A correlation in the attractive lattice gas on the square lattice with two types of bond

The infinite square lattice has a site at each integer (x,y). Sites that differ by (1,0) share a bond of type 1, and those that differ by (0,1) share a bond of type 2. Each site holds n = 0 or 1 particles. The Boltzmann weight has a factor (3/2)^(nᵢnⱼ) for each bond of type 1, 10^(nᵢnⱼ) for each bond of type 2 and (1/10)^nᵢ for each site. Bound ⟨nᵢnⱼ⟩ on sites (0,0) and (1,−1), averaged over the lattice's symmetries, in any periodic Gibbs state.

Bounds are rounded outwards (lower ones down, upper ones up), and the gaps between them come from the printed numbers.

Averaging over lattice symmetries keeps a state Gibbs. In a Gibbs state any finite set of free sites has Boltzmann probabilities given its boundary (the Dobrushin–Lanford–Ruelle equations), but the boundary's distribution is unknown. So any quantity's average lies between its least and greatest conditional mean, and terms that average to zero by symmetry may be added to it first. The tables give these conditional means, with one boundary state for each distinct row of means, and in each ⟨X⟩ is the wanted average.

Let site 0 = (0,0) be free, with the boundary 1 = (1,0), 2 = (−1,0), 3 = (0,1), 4 = (0,−1). Take X = (n₁n₃ + n₁n₄ + n₂n₃ + n₂n₄)/4, Y = n₀, V = (n₁ + n₂ + n₃ + n₄)/4 and W = (n₁ + n₂)/2. By symmetry ⟨Y⟩ = ⟨V⟩ and ⟨Y⟩ = ⟨W⟩.
boundary | odds 0:1 | X | Y | V | W | X + (39/2)(Y − V) − (41/5)(Y − W) | X + (83/12)(Y − V) − (16/7)(Y − W)
0000 | 10:1 | 0 | 1/11 | 0 | 0 | 1.027 | 0.421
0001 | 1:1 | 0 | 1/2 | 1/4 | 0 | 0.775 | 0.586
0011 | 1:10 | 0 | 10/11 | 1/2 | 0 | 0.523 | 0.752
0100 | 20:3 | 0 | 3/23 | 1/4 | 1/2 | 0.699 | 0.018
0101 | 2:3 | 1/4 | 3/5 | 1/2 | 1/2 | 1.380 | 0.713
0111 | 1:15 | 1/2 | 15/16 | 3/4 | 1/2 | 0.569 | 0.797
1100 | 40:9 | 0 | 9/49 | 1/2 | 1 | 0.526 | −0.322
1101 | 4:9 | 1/2 | 9/13 | 3/4 | 1 | 1.898 | 1171/1456
1111 | 2:45 | 1 | 45/47 | 1 | 1 | 122/235 | 0.803
X + (39/2)(Y − V) − (41/5)(Y − W) is least at 1111, so ⟨X⟩ ≥ 122/235. X + (83/12)(Y − V) − (16/7)(Y − W) is greatest at 1101, so ⟨X⟩ ≤ 1171/1456.

Let sites 0 = (0,0) and 1 = (0,1) be free, with the boundary 2 = (1,0), 3 = (−1,0), 4 = (0,−1), 5 = (1,1), 6 = (−1,1), 7 = (0,2). Take X = (n₀n₅ + n₀n₆ + n₁n₂ + n₁n₃)/4, Y = (n₀ + n₁)/2, V = (n₂ + n₃ + n₄ + n₅ + n₆ + n₇)/6 and W = (n₂ + n₃ + n₅ + n₆)/4. By symmetry ⟨Y⟩ = ⟨V⟩ and ⟨Y⟩ = ⟨W⟩.
boundary | odds 00:01:10:11 | X | Y | V | W | X + (76/7)(Y − V) − (93/16)(Y − W) | X + (9/2)(Y − V) − (31/17)(Y − W)
000000 | 10:1:1:1 | 0 | 2/13 | 0 | 0 | 0.776 | 0.412
000001 | 10:10:1:10 | 0 | 1/2 | 1/6 | 0 | 0.713 | 0.588
000010 | 20:3:2:3 | 5/112 | 11/56 | 1/6 | 1/4 | 0.679 | 0.276
000011 | 10:15:1:15 | 4/41 | 23/41 | 1/3 | 1/4 | 0.762 | 0.555
000110 | 40:9:4:9 | 13/124 | 1/4 | 1/3 | 1/2 | 0.653 | 0.186
000111 | 20:45:2:45 | 47/224 | 137/224 | 1/2 | 1/2 | 0.773 | 0.509
001001 | 1:1:1:10 | 0 | 11/13 | 1/3 | 0 | 2837/4368 | 0.765
001010 | 20:3:20:30 | 25/146 | 83/146 | 1/3 | 1/4 | 0.873 | 0.649
001011 | 2:3:2:30 | 8/37 | 65/74 | 1/2 | 1/4 | 0.672 | 0.773
001110 | 40:9:40:90 | 65/179 | 229/358 | 1/2 | 1/2 | 1.068 | 0.737
001111 | 4:9:4:90 | 47/107 | 193/214 | 2/3 | 1/2 | 0.657 | 0.765
010010 | 40:6:6:9 | 15/122 | 15/61 | 1/3 | 1/2 | 0.651 | 0.193
010011 | 20:30:3:45 | 123/392 | 123/196 | 1/2 | 1/2 | 0.957 | 0.655
010110 | 80:18:12:27 | 123/548 | 42/137 | 1/2 | 3/4 | 0.702 | 0.163
010111 | 40:90:6:135 | 0.468 | 183/271 | 2/3 | 3/4 | 0.996 | 0.643
011011 | 2:3:3:45 | 24/53 | 48/53 | 2/3 | 1/2 | 0.690 | 1421/1802
011110 | 40:9:60:135 | 267/488 | 339/488 | 2/3 | 3/4 | 1.173 | 0.774
011111 | 4:9:6:135 | 213/308 | 285/308 | 5/6 | 3/4 | 0.671 | 0.786
110110 | 160:36:36:81 | 117/313 | 117/313 | 2/3 | 1 | 0.834 | 0.198
110111 | 80:180:18:405 | 504/683 | 504/683 | 5/6 | 1 | 1.225 | 0.786
111111 | 8:18:18:405 | 423/449 | 423/449 | 1 | 1 | 0.650 | 0.787
X + (76/7)(Y − V) − (93/16)(Y − W) is least at 001001, so ⟨X⟩ ≥ 2837/4368. X + (9/2)(Y − V) − (31/17)(Y − W) is greatest at 011011, so ⟨X⟩ ≤ 1421/1802.

Using every such identity gives a linear program for the boundary states' probabilities. Each row below adds one set of free sites, which replaces any that it contains. Gaps are relative to |⟨nᵢnⱼ⟩|, which is 0.756 at the last row's midpoint.
region added | unknowns | ⟨nᵢnⱼ⟩ ≥ | ⟨nᵢnⱼ⟩ ≤ | gap | time
each single site | 9 | 0.521 | 0.802 | 37% | 0.01 s
(0,0), (0,1) | 24 | 0.672 | 0.780 | 14% | 0.01 s
(0,0), (1,0) | 48 | 0.675 | 0.778 | 14% | 0.02 s
(0,0), (1,0), (0,1) | 128 | 0.676 | 0.777 | 13% | 0.06 s
(0,0), (0,1), (0,2) | 212 | 0.724 | 0.769 | 6.0% | 0.1 s
(0,0), (1,0), (0,1), (1,1) | 160 | 0.724 | 0.769 | 6.0% | 0.07 s
(1,−1), (0,0), (1,0), (2,0), (1,1) | 160 | 0.724 | 0.769 | 6.0% | 0.1 s
(1,−1), (0,0), (1,0), (2,0), (0,1), (1,1) | 512 | 0.726 | 0.768 | 5.6% | 2 s
(0,0), (1,0), (0,1), (1,1), (2,1), (0,2), (1,2) | 544 | 0.726 | 0.768 | 5.6% | 3 s
(1,−1), (0,0), (1,0), (2,0), (0,1), (1,1), (2,1), (1,2) | 832 | 0.747 | 0.765 | 2.4% | 9 s

In row 7, the range is [0.036, 0.885] from one region and its own symmetries alone, [0.676, 0.790] with identities between single sites and [0.724, 0.769] with those between pairs. With the weight (3/2)^(nᵢnⱼ) changed to w^(nᵢnⱼ), row 7 gives [0.377, 0.446] at w = 8/7, [0.495, 0.553] at w = 5/4, [0.902, 0.914] at w = 2 and [0.970, 0.972] at w = 3.